Two-electron density-matrix bounds for boryldiazomethane (H₂BCHNN) with B–C at 1.8 Å, (10e, 9o)

The model geometry is planar Cs, with these bond lengths in Å: N1–N2 1.12; C–N2 1.32; B–C 1.51; C–H1 1.08; B–H2 1.20; B–H3 1.20. Angles: N1–N2–C 180°, N2–C–B 119°, H1–C–B 128°, H2–B–C 119°, H3–B–C 120°. Dihedral: N2–C–B–H2 180°. From there B–C is set to 1.8 Å, the pieces moving rigidly. H is the Coulomb Hamiltonian of 10 electrons in the 9 natural orbitals of a ¹A′ CASSCF/cc-pVDZ solution, with 9 inner orbitals (9 a′) kept full. This finite model is defined by its integrals in double precision, and its lower bounds say nothing about the continuum.

Orbitals (Cs labels; main atomic weights):
1 (a′): on N1; N1 2s 59%, N1 2p 34%
2 (a″): π(C–N2); N2 2p 50%, C 2p 40%
3 (a′): σ(B–C); C 2p 39%, B 2p 28%, C 2s 18%
4 (a′): in-plane π(N1–N2); N2 2p 48%, N1 2p 45%
5 (a″): mixed π; N1 2p 55%, C 2p 29%
6 (a″): π*(N1–N2, C–N2); N2 2p 41%, N1 2p 37%
7 (a′): in-plane π*(N1–N2); N1 2p 55%, N2 2p 42%
8 (a′): σ*(B–C); B 2p 35%, C 2p 21%, B 2s 21%
9 (a″): π*(B–C); B 2p 60%, C 2p 10%, non-valence 29%

The determinant Φ with occupations |222220000⟩ lies at −173.1050 hartree. E is H's lowest singlet eigenvalue, in millihartree (mEh) from there, and −E will be called the correlation energy. How closely does each positivity condition bound E, and what does it forbid?

Energy bounds are rounded outwards (lower ones down, upper ones up). The gaps and percentages that follow come from the printed numbers, and are rounded down where marked ≥.

⟨H⟩ is linear in the one- and two-electron density matrices (the moments), so its minimum under conditions that every state obeys is a lower bound, here certified in interval arithmetic. The minimizing moments are called the optimum. With annihilators a, occupations n = a†a and their total N, ⟨B†B⟩ ≥ 0 for any linear combination B of monomials aa (D), a†a† (Q) or a†a (G). For aaa (T1) or a†aa (T2), the three-electron terms cancel in ⟨B†B + BB†⟩ ≥ 0. The moments are spin-invariant, and obey the sum rules ⟨X(N − 10)⟩ = ⟨XS_z⟩ = 0 for X = 1 or a†a. So the 10 electrons form 15 singlet and 30 triplet pairs, and the 8 holes 10 and 18. The 906 distinct moments fill blocks of these sizes.
operators | A′ | A″
D, Q, spin 0 | 25 | 20
D, Q, spin 1 | 16 | 20
G, spin 0 | 41 | 40
G, spin 1 | 41 | 40
T1, spin 1/2 | 120 | 120
T1, spin 3/2 | 40 | 44
T2, spin 1/2 | 365 | 364
T2, spin 3/2 | 160 | 164

H couples Φ by V = 215 mEh to a function with occupations |222111100⟩ that lies Δ = 1102 above it, so those two alone reach about Δ/2 − √(V² + Δ²/4) = −40. Full CI (2,676 ¹A′ functions) gives a state Ψ with the leading weights |222220000⟩ 0.904, |222111100⟩ 0.017, |222020200⟩ 0.017, |222202000⟩ 0.015, |220220020⟩ 0.0068, |202222000⟩ 0.0045 and occupations 1.992, 1.971, 1.970, 1.934, 1.932, 0.076, 0.073, 0.029, 0.023. Ψ proves E ≤ −137.367 and is numerically exact, so a lower bound's gap to that is its own slack. Among cheaper upper bounds, CISD (121 functions) gives −126.8, CISDT (541 functions) gives −129.1 and CISDTQ (1,395 functions) gives −137.06.

In the ladder, Pauli caps each spin orbital at one electron. An eigenvalue is the least value of a condition's mean square over B with coefficients of norm 1, and the last column has those below −10⁻⁵ of the next two conditions, at each optimum.
conditions | E ≥ | gap | gap over −E | seconds | eigenvalues
D | −7234 | 7096.633 | 5166% | 0.4 | Q −4.0, G −20
D+Pauli | −5722 | 5584.633 | 4065% | 0.4 | Q −1.0, G −7.1
DQ | −1700 | 1562.633 | 1138% | 0.6 | G −3.0, T1 −0.50
DG | −183.6 | 46.233 | 34% | 0.6 | Q −0.074, T1 −0.071
DQG | −157.07 | 19.703 | 14% | 0.7 | T1 −0.013, T2 −0.025
DQG+T1 | −147.27 | 9.903 | 7.2% | 1.3 | T2 −0.0081
DQG+T2 | −138.988 | 1.621 | 1.2% | 11 | T1 −0.00030
DQG+T1+T2 | −138.928 | 1.561 | 1.1% | 12 | –

D alone lets orbital 1 [on N1] hold 4.93 electrons, and Pauli closes 21% of the D gap.

The D+Pauli optimum violates Q, for example on orbital 1 [on N1]. For B = a†₁↑a†₁↓, B†B = (1−n₁↑)(1−n₁↓) = 1 − n₁↑ − n₁↓ + n₁↑n₁↓ has the mean 0.004 in Ψ, but −0.993 in that optimum. In all, Q closes 72% of the D+Pauli gap. Imposing this inequality alone gives E ≥ −5597, or 3.1% of the gain from Q.

The DQ optimum violates G, for example on orbitals 4 [in-plane π(N1–N2)] and 9 [π*(B–C)]. For B = a†₄↑a₉↓, B†B = (1−n₄↑)n₉↓ = n₉↓ − n₄↑n₉↓ has the mean 0.001 in Ψ, but −1.205 in that optimum. In all, G closes 99% of the DQ gap. Imposing this inequality alone gives E ≥ −1696, or 0.3% of the gain from G. All of G on these 2 orbitals gives E ≥ −1695, or 0.3% of that gain.

The DG optimum violates Q, for example on orbitals 1 [on N1], 5 [mixed π] and 6 [π*(N1–N2, C–N2)]. Take B₁ = a†₆↑a†₆↓, B₂ = a†₅↑a†₅↓ and B₃ = a†₁↑a†₁↓.
rounded mean of | Ψ | DG
B₁†B₁ = (1−n₆↑)(1−n₆↓) = 1 − n₆↑ − n₆↓ + n₆↑n₆↓ | 0.948 | 0.927
B₂†B₂ = (1−n₅↑)(1−n₅↓) = 1 − n₅↑ − n₅↓ + n₅↑n₅↓ | 0.019 | 0.034
B₃†B₃ = (1−n₁↑)(1−n₁↓) = 1 − n₁↑ − n₁↓ + n₁↑n₁↓ | 0.004 | 0.009
B₁†B₂ = a₆↓a₆↑a†₅↑a†₅↓ = a†₅↑a†₅↓a₆↓a₆↑ | −0.126 | −0.162
B₁†B₃ = a₆↓a₆↑a†₁↑a†₁↓ = a†₁↑a†₁↓a₆↓a₆↑ | −0.032 | −0.108
B₂†B₃ = a₅↓a₅↑a†₁↑a†₁↓ = a†₁↑a†₁↓a₅↓a₅↑ | 0.005 | −0.010
For B = B₁ + 2B₂ + 3B₃, the last column gives ⟨B†B⟩ = 0.927 + 4×0.034 + 9×0.009 − 4×0.162 − 6×0.108 − 12×0.010 = −0.272, against 0.424 in Ψ. In all, Q closes 57% of the DG gap. Imposing this 3×3 block alone gives E ≥ −182.7, or 3.4% of the gain from Q. All of Q on these 3 orbitals gives E ≥ −181.1, or 9.4% of that gain.

The DQG optimum violates T1, for example on orbitals 2 [π(C–N2)], 5 [mixed π] and 6 [π*(N1–N2, C–N2)]. For B = a₆↑a₅↑a₂↑ (braces are anticommutators), {B†, B} = n₂↑n₅↑n₆↑ + (1−n₂↑)(1−n₅↑)(1−n₆↑) = 1 − n₂↑ − n₅↑ − n₆↑ + n₂↑n₅↑ + n₂↑n₆↑ + n₅↑n₆↑ has the mean 0.002 in Ψ, but −0.004 in that optimum. In all, T1 closes 50% of the DQG gap. Imposing this inequality alone gives E ≥ −156.84, or 2.3% of the gain from T1. All of T1 on these 3 orbitals gives E ≥ −156.62, or 4.6% of that gain.

The DQG optimum violates T2, for example on orbitals 4 [in-plane π(N1–N2)], 5 [mixed π] and 7 [in-plane π*(N1–N2)]. Take B₁ = a†₅↓a₇↓a₄↑ and B₂ = a†₅↑a₇↑a₄↑.
rounded mean of | Ψ | DQG
{B₁†, B₁} = n₄↑(1−n₅↓)n₇↓ + (1−n₄↑)n₅↓(1−n₇↓) = n₅↓ − n₄↑n₅↓ + n₄↑n₇↓ − n₅↓n₇↓ | 0.0097 | 0.0038
{B₂†, B₂} = n₄↑(1−n₅↑)n₇↑ + (1−n₄↑)n₅↑(1−n₇↑) | 0.0028 | −0.0001
{B₁†, B₂} = −[n₄↑ + (1−n₄↑)]a†₅↑a†₇↓a₇↑a₅↓ = −a†₅↑a†₇↓a₇↑a₅↓ | −0.0024 | −0.0057
The last column's −0.0001 for B₂ is already impossible, and the cross term makes it worse. For B = B₁ + B₂, ⟨B†B + BB†⟩ = 0.0038 − 0.0001 − 2×0.0057 = −0.0077, against 0.0077 in Ψ. In all, T2 closes 92% of the DQG gap. Imposing this 2×2 block alone gives E ≥ −156.98, or 0.5% of the gain from T2. All of T2 on these 3 orbitals gives E ≥ −156.92, or 0.8% of that gain.

The DQG+T1 optimum violates T2, for example on orbitals 1 [on N1] and 6 [π*(N1–N2, C–N2)]. For B = a†₁↓a₆↓a₁↑, {B†, B} = n₁↑(1−n₁↓)n₆↓ + (1−n₁↑)n₁↓(1−n₆↓) = n₁↓ − n₁↑n₁↓ + n₁↑n₆↓ − n₁↓n₆↓ has the mean 0.0001 in Ψ, but −0.0003 in that optimum. In all, T2 closes 84% of the DQG+T1 gap. Imposing this inequality alone gives E ≥ −147.24, or 0.4% of the gain from T2. All of T2 on these 2 orbitals gives E ≥ −147.23, or 0.5% of that gain.

The optima's moments, here and above, are uncertified. In this selection, n with no arrow counts both spins, and S is an orbital's spin.
rounded mean of | Ψ | DQG+T1+T2 | DQG+T1 | DQG | DQ
n₁ | 1.992 | 1.992 | 1.989 | 1.989 | 1.993
n₂ | 1.971 | 1.969 | 1.964 | 1.957 | 1.000
n₃ | 1.970 | 1.969 | 1.965 | 1.961 | 1.000
n₄ | 1.934 | 1.931 | 1.927 | 1.924 | 1.006
n₅ | 1.932 | 1.929 | 1.921 | 1.916 | 1.000
n₆ | 0.076 | 0.080 | 0.084 | 0.091 | 1.000
n₇ | 0.073 | 0.076 | 0.085 | 0.087 | 1.001
n₈ | 0.029 | 0.030 | 0.033 | 0.037 | 1.000
n₉ | 0.023 | 0.024 | 0.031 | 0.037 | 1.000
a†₇↑a†₇↓a₄↓a₄↑ | −0.135 | −0.136 | −0.143 | −0.150 | 0.000
a†₆↑a†₆↓a₅↓a₅↑ | −0.126 | −0.127 | −0.134 | −0.144 | −0.001
a†₈↑a†₈↓a₃↓a₃↑ | −0.086 | −0.086 | −0.091 | −0.099 | 0.000
S₄·S₇ | −0.016 | −0.015 | −0.017 | −0.015 | 0.000
S₅·S₆ | −0.013 | −0.014 | −0.015 | −0.016 | 0.001

So −138.928 ≤ E ≤ −137.367. CISD provably holds at least 126.8/157.07 ≥ 80.7% of the correlation energy by DQG, and 126.8/138.928 ≥ 91.2% by DQG+T1+T2.